H at 15 bohr from a hard wall, m = 1: a two-sided bound from Temple's inequality, and the terms that raise the lower bound

An electron moves at distance r from a nucleus of charge 1 fixed at the origin. A hard wall confines it to z ≥ −15. E is the lowest level with angular momentum 1 about the z axis. In atomic units
  H = −∇²/2 + V, with V = −1/r.
The task is to bound E from both sides, without a basis set. Proved bounds are rounded outwards at each step, starting from unrounded values. The window and the final percentages come from the printed energies, and a number after “at most” is rounded up.

The configurations are |z| ≤ r with z ≥ −15. The lowest state is unique and has no nodes beyond those that its symmetry forces, so it is χ times a function of r and z, where χ = x + iy. As ∇²χ = 0, ∇²(χf) = χΔf, where Δf = ∇²f + 2∇χ·∇f/χ. Then
  |∇r|² = 1, |∇z|² = 1, ∇r·∇z = z/r, Δr = 4/r, Δz = 0.

Let E₁ be the next level among states of this form, or the start of their continuum if there is none. On these states (H − E)(H − E₁) ≥ 0, as no level lies between. For a trial state with mean ⟨H⟩ < E₁ and variance σ² = ⟨H²⟩ − ⟨H⟩², that gives
  ⟨H⟩ − σ²/(E₁ − ⟨H⟩) ≤ E ≤ ⟨H⟩ (Temple's inequality).
E₁ may be replaced by a proved lower bound that is still above ⟨H⟩, but not by a variational estimate, which is too high. So first bound E₁ from below.

Leaving out the wall can only lower each level. What is left is K = −∇²/2 − 1/r. This is hydrogen-like, with levels −1/(2n²), and among all states with this angular momentum about the axis there is one with n = 2 below those with n = 3. This proves E₁ ≥ −1/18 ≥ −0.0556.

So use E₁ ≥ −0.0556. Now take ψ = χwP exp(−S), where w = 15 + z vanishes on the wall. For any function g,
  H(χg exp(−S)) = χ(Wg + ∇S·∇g − Δg/2) exp(−S), with W = V + ΔS/2 − |∇S|²/2.
The variance is the mean square of Hψ/ψ − ⟨H⟩, the deviation of the local energy. Each round shows how much of it lies in a few regions, but chooses its term by scanning a fixed list of 16 terms for P and 1 for S. A constant in a denominator is tried at two values, and the better is used. Terms are ranked by the lower bound that they give. The best term, one of the next four, the one with the lowest ⟨H⟩ and a few drawn at random are shortlisted and optimized more thoroughly, and the best of them is kept. A large variational calculation, which is no part of the proof, is done first to set the regions and the constants, to measure gains and to judge when to stop.
The tables below are only computed. Those of the shortlists use unrounded values, and leave out near-ties with the best. For each state that is kept, P is optimized again after S is rounded, and ⟨H⟩ and σ² are enclosed by quadrature with rigorous error bounds.

Start with S = 0.49r and P = 1.
Then ⟨H⟩ ≈ −0.122744 and σ² ≤ 2.15×10⁻⁴. Temple's correction is at most 2.15×10⁻⁴/0.0671 ≤ 0.00321, which proves −0.12596 ≤ E ≤ −0.12274.

Round 1. Of four regions, which may overlap, those with the most variance are:
  region | probability | share of σ² | mean deviation there
  r < 2.3 | 8% | 11% | −0.008
  z < −3.3 | 4% | 20% | −0.031
  z > 3.4 | 14% | 18% | 0.017
With all the parameters optimized again for each shortlisted term:
  term | its coefficient | ⟨H⟩ | σ² | lower bound
  r²z in P | 0.0010 | −0.1176337 | 4.86×10⁻⁴ | −0.125462
  z/(10 + r) in P | −0.61 | −0.1245160 | 4.30×10⁻⁵ | −0.125140
  z in S | 0.065 | −0.1249256 | 9.16×10⁻⁶ | −0.125058
Keep z in S. Rounded, S = 0.499r + 0.065z and P = 1.
Then ⟨H⟩ ≈ −0.1249256 and σ² ≤ 9.17×10⁻⁶. Temple's correction is at most 9.17×10⁻⁶/0.0693 ≤ 1.33×10⁻⁴, which proves −0.125059 ≤ E ≤ −0.124925.

Round 2. Of four regions, which may overlap, those with the most variance are:
  region | probability | share of σ² | mean deviation there
  r > 8.4 | 7% | 35% | −0.0018
  z < −3.3 | 7% | 63% | −0.0067
  z > 3.4 | 7% | 13% | −0.0035
With all the parameters optimized again for each shortlisted term:
  term | its coefficient | ⟨H⟩ | σ² | lower bound
  r² in P | 0.00043 | −0.12493074 | 8.73×10⁻⁶ | −0.1250567
  r²z in P | 0.00015 | −0.12480932 | 1.71×10⁻⁵ | −0.1250564
  z²/r in P | 0.0055 | −0.12495096 | 5.53×10⁻⁶ | −0.1250306
  z² in P | 0.0023 | −0.12498239 | 1.62×10⁻⁶ | −0.1250058
Keep z² in P. Rounded, S = 0.5r + 0.065z and P = 1 + 0.0023z².
Then ⟨H⟩ ≈ −0.12498266 and σ² ≤ 1.61×10⁻⁶. Temple's correction is at most 1.61×10⁻⁶/0.0693 ≤ 2.33×10⁻⁵, which proves −0.1250060 ≤ E ≤ −0.1249826.

Round 3. Of four regions, which may overlap, those with the most variance are:
  region | probability | share of σ² | mean deviation there
  r > 8.4 | 8% | 70% | −0.0002
  z < −3.3 | 8% | 81% | −0.0018
  z > 3.4 | 8% | 16% | 0.0015
With all the parameters optimized again for each shortlisted term:
  term | its coefficient | ⟨H⟩ | σ² | lower bound
  z in P | 0.051 | −0.12499522 | 4.27×10⁻⁷ | −0.1250014
  r in P | −0.017 | −0.12498253 | 1.59×10⁻⁶ | −0.1250054
  r² in P | −0.00012 | −0.12498167 | 1.67×10⁻⁶ | −0.1250057
  z³/r in P | −0.00047 | −0.12498840 | 1.06×10⁻⁶ | −0.1250037
Keep z in P. Rounded, S = 0.5r + 0.12z and P = 1 + 0.0036z² + 0.053z.
Then ⟨H⟩ ≈ −0.124995063 and σ² ≤ 4.43×10⁻⁷. Temple's correction is at most 4.43×10⁻⁷/0.0693 ≤ 6.40×10⁻⁶, which proves −0.12500147 ≤ E ≤ −0.12499506.

Round 4. Of four regions, which may overlap, those with the most variance are:
  region | probability | share of σ² | mean deviation there
  r > 8.4 | 8% | 86% | −0.0003
  z < −3.3 | 8% | 76% | 0.0003
  z > 3.4 | 8% | 22% | −0.0008
With all the parameters optimized again for each shortlisted term:
  term | its coefficient | ⟨H⟩ | σ² | lower bound
  z³ in P | no gain (meaning under about 1% of what is left to gain)
  z³/r in P | 0.00029 | −0.124995417 | 3.96×10⁻⁷ | −0.12500112
  z⁴ in P | 0.0000088 | −0.124997107 | 1.83×10⁻⁷ | −0.12499975
  r²z in P | 0.000022 | −0.124993495 | 5.42×10⁻⁷ | −0.12500130
  r³ in P | −0.000021 | −0.124990400 | 7.50×10⁻⁷ | −0.12500120
Keep z⁴ in P. Rounded, S = 0.5r + 0.11z and P = 1 + 0.003z² + 0.0435z + 0.000009z⁴.
Then ⟨H⟩ ≈ −0.124997092 and σ² ≤ 1.88×10⁻⁷. Temple's correction is at most 1.88×10⁻⁷/0.0693 ≤ 2.72×10⁻⁶, which proves −0.12499982 ≤ E ≤ −0.12499709.

Round 5. Of four regions, which may overlap, those with the most variance are:
  region | probability | share of σ² | mean deviation there
  r > 8.4 | 8% | 89% | within ±0.00005
  z < −3.3 | 8% | 87% | −0.0002
  z > 3.4 | 8% | 6% | −0.00016
With all the parameters optimized again for each shortlisted term:
  term | its coefficient | ⟨H⟩ | σ² | lower bound
  z³ in P | 0.00052 | −0.124997501 | 5.99×10⁻⁸ | −0.12499836
  1/(50 + r²) in P | no gain
  rz in P | 0.00027 | −0.124995110 | 3.09×10⁻⁷ | −0.12499956
  z/(10 + r) in P | −0.028 | −0.124996583 | 2.14×10⁻⁷ | −0.12499966
  z²/(10 + r) in P | 0.0083 | −0.124997102 | 1.75×10⁻⁷ | −0.12499962
Keep z³ in P. Rounded, S = 0.5r + 0.19z and P = 1 + 0.00985z² + 0.1232z + 0.000019z⁴ + 0.0005z³.
Then ⟨H⟩ ≈ −0.1249975130 and σ² ≤ 5.99×10⁻⁸. Temple's correction is at most 5.99×10⁻⁸/0.0693 ≤ 8.65×10⁻⁷, which proves −0.124998379 ≤ E ≤ −0.124997513.
In one more round, the best term closes less than a fifth of the gap from the last table's best bound to the large calculation's E, so stop here.

The window is 8.7×10⁻⁷ wide, at most 7.0×10⁻⁶ of the binding energy below the continuum for this symmetry at 0. The large variational calculation gives E ≈ −0.124997749 and E₁ ≤ −0.0548 (computed). So 73% of the window lies below E, and a better bound on E₁ could cut Temple's correction by at most 2%.